Choosing moments to bound the energy of a five-site cluster with seven bonds in the extended Hubbard model

The five sites have one orbital each, and the seven bonds are 1–2–3–4, 1–4, 1–5, 2–5 and 3–5. The Hamiltonian is H = −t Σ hᵢⱼ + U Σ nᵢ↑nᵢ↓ + V Σ (nᵢ − 1)(nⱼ − 1), where hᵢⱼ = Σσ (c†ᵢσ cⱼσ + h.c.) hops along a bond. Here t = 1, U = 2 and V = 1 on the bonds, so energies are in units of t.

E₀ is the lowest energy of this finite lattice model with five electrons. Which of 11 families of constraints raise a lower bound on it most?

Bounds are rounded outwards (lower ones down, upper ones up). Unless stated otherwise, gaps and percentages come from the printed numbers.

The one-electron levels are −2.8558, −0.3216, 0, 1 and 2.1774, so five free electrons leave an open shell, with one in the orbital at 0, at a total of −6.35. With the interaction, the best determinant found gives E₀ ≤ −4.84602, and a numerical eigenvector of spin 1/2 over 100 determinants gives E₀ ≤ −4.94348. Their difference, 0.09746, serves as the correlation energy.

A ground state chosen with total Sᶻ = ½ makes the matrix ⟨A†B⟩ positive semidefinite for A, B in any list of operators, and has ⟨A†(Σnᵢ − 5)⟩ = ⟨A†(Sᶻ − ½)⟩ = 0, so the least ⟨H⟩ under these conditions is a lower bound. The first list has 1, cᵢσ, nᵢ, nᵢ↑nᵢ↓, cᵢ↑cᵢ↓, the spins Sᵢ and their adjoints. Operators that lead to an impossible sector are set to annihilate the state. Averaging over the four permutations of the sites that preserve H leaves 68 unknown moments, and the bound is −6.25582. No state has the optimal moments found. They make site 2 empty, single and double with probabilities p₀ = 0.244, p₁ = 0.731 and p₂ = 0.025, for which Cauchy–Schwarz limits √(⟨h₁₂⟩² + ⟨h₂₃⟩² + ⟨h₂₅⟩²) to √(8p₁)(√p₀ + √p₂) = 1.58, yet they have √(0.645² + 0.645² + 1.561²) = 1.81.

At site 1 the equations of motion are
  [c₁↑, H] = −c₂↑ − c₄↑ − c₅↑ + 2n₁↓c₁↑ + φc₁↑,
  [n₁↓c₁↑, H] = 2n₁↓c₁↑ + φn₁↓c₁↑ − (n₁↓c₂↑ − S⁻₁c₂↓ + c†₂↓c₁↑c₁↓) − (n₁↓c₄↑ − S⁻₁c₄↓ + c†₄↓c₁↑c₁↓) − (n₁↓c₅↑ − S⁻₁c₅↓ + c†₅↓c₁↑c₁↓),
where φ = (n₂ − 1) + (n₄ − 1) + (n₅ − 1) is the potential of the other sites.
They suggest some of these 11 candidates, each taken together with adjoints, spin-rotated images and i ↔ j:
- Hubbard operators: nᵢ↓cᵢ↑ on the 5 sites
- bond hops: c†ᵢσ cⱼσ′ on the 7 bonds
- bond pairs: cᵢσ cⱼσ′ on the 7 bonds
- spin-dressed electrons: Sᶻᵢcⱼ↑ + S⁻ᵢcⱼ↓ on the 7 bonds
- pair-dressed holes: c†ⱼ↓cᵢ↑cᵢ↓ on the 7 bonds
- assisted hops: Σσ (nᵢ,−σ − ½)c†ᵢσ cⱼσ on the 7 bonds
- distant charge dressings: nᵢcₖ↑ on the 3 pairs i, k two bonds apart
- distant pairs: cᵢσ cₖσ′ on the 3 pairs i, k two bonds apart
- three-site operators: the spin-½ parts of c†cc, one factor per site, on the 9 connected triples
- three-site density matrices: ρ ⪰ 0 on the 9 connected triples
- stationarity conditions: ⟨[H, A†B]⟩ = 0, true of any eigenstate, for A and B of the form cᵢ↑ or nᵢ↓cᵢ↑

Each round tries every candidate left. The table gives the share of the remaining gap that it closes, and the best is kept. A row ends when its family is kept. We stop after six rounds. Figures for sets whose bounds aren't printed use unrounded values.

candidate | round 1 | round 2 | round 3 | round 4 | round 5 | round 6
Hubbard operators | 16% | 1% | 15% | 38% | 41% | 86%
bond hops | 76%
bond pairs | 28% | 31% | 45% | 42% | 13% | 10%
spin-dressed electrons | 0.4% | 6% | 45%
pair-dressed holes | 16% | 4% | 28% | 60% | 60% | 78%
assisted hops | 18% | 6% | 6% | 19% | 23% | 40%
distant charge dressings | 29% | 11% | 27% | 47% | 64%
distant pairs | 0% | 0% | 0% | 0% | 0% | 0%
three-site operators | 12% | 47%
three-site density matrices | 70% | 37% | 44% | 64%
stationarity conditions | 0% | 2% | 5% | 2% | 8% | 13%

round | added | moments | largest block | seconds for the kept set | E₀ ≥ | gap/correlation energy
1 | bond hops | 175 | 18 | 0.1 | −5.25994 | 325%
2 | three-site operators | 495 | 18 | 1.1 | −5.11239 | 173%
3 | spin-dressed electrons | 662 | 23 | 2.4 | −5.03630 | 95%
4 | three-site density matrices | 909 | 23 | 4.5 | −4.97645 | 34%
5 | distant charge dressings | 941 | 26 | 5.6 | −4.95551 | 12%
6 | Hubbard operators | 945 | 29 | 4.7 | −4.94522 | 1.8%

The spin-dressed electrons work together with the three-site operators: they raise the bound by 0.018 in round 2, but by 0.07609 in round 3. Once the bond hops are in, the gain from three-site density matrices falls from 0.924 to 0.116. Leaving one family out of the final set multiplies its gap by 2.0 (bond hops), 22 (three-site operators), 5.8 (spin-dressed electrons), 4.8 (three-site density matrices), 11 (distant charge dressings) and 6.9 (Hubbard operators).

Here are some uncertified moments of the optima found, beside the symmetry-averaged trial state's. Some spin correlations are left out.

moment | round 1 | round 2 | round 6 | trial state
⟨n₁⟩ | 1.132 | 1.146 | 1.359 | 1.476
⟨n₂⟩ | 0.837 | 0.812 | 0.698 | 0.647
⟨n₄⟩ | 1.062 | 1.083 | 0.885 | 0.755
⟨n₁↑n₁↓⟩ | 0.340 | 0.276 | 0.428 | 0.516
⟨n₂↑n₂↓⟩ | 0.126 | 0.103 | 0.095 | 0.081
⟨n₄↑n₄↓⟩ | 0.255 | 0.221 | 0.115 | 0.031
⟨h₁₂⟩ | 0.700 | 0.670 | 0.711 | 0.764
⟨h₁₄⟩ | 0.950 | 0.964 | 0.857 | 0.772
⟨h₂₅⟩ | 1.171 | 1.306 | 1.370 | 1.284
⟨S₁·S₂⟩ | – | – | −0.049 | −0.056
⟨S₁·S₄⟩ | – | – | −0.086 | −0.056
⟨S₂·S₅⟩ | – | – | −0.204 | −0.165

The mean occupations per one-electron orbital, each rounded on its own, are:

level | round 1 | round 2 | round 6 | trial state
−2.8558 | 1.994 | 1.982 | 1.983 | 1.983
−0.3216 | 1.373 | 1.474 | 1.213 | 1.002
0.0000 | 1.375 | 1.356 | 1.740 | 1.966
1.0000 | 0.252 | 0.159 | 0.014 | 0.005
2.1774 | 0.007 | 0.028 | 0.051 | 0.045

With the multipliers checked in interval arithmetic, the families kept give −4.94522 ≤ E₀ ≤ −4.94348. For other values of V, here is the bracket with the first list and Hubbard operators, and the share of it that one more family closes.

V | 0 | 0.25 | 0.5 | 2
E₀ ≤ | −4.252 | −4.411 | −4.578 | −7.181
E₀ ≥ | −4.560 | −4.815 | −5.106 | −8.900
bond hops | 36% | 58% | 68% | 62%
bond pairs | 11% | 26% | 21% | 14%
spin-dressed electrons | 82% | 44% | 20% | 4%
pair-dressed holes | 14% | 8% | 3% | 7%
assisted hops | 6% | 10% | 5% | 7%
distant charge dressings | 14% | 46% | 66% | 71%
distant pairs | 0% | 0% | 0% | 0%
three-site operators | 31% | 21% | 12% | 44%
three-site density matrices | 81% | 85% | 84% | 77%
stationarity conditions | 1% | 0% | 0% | 0%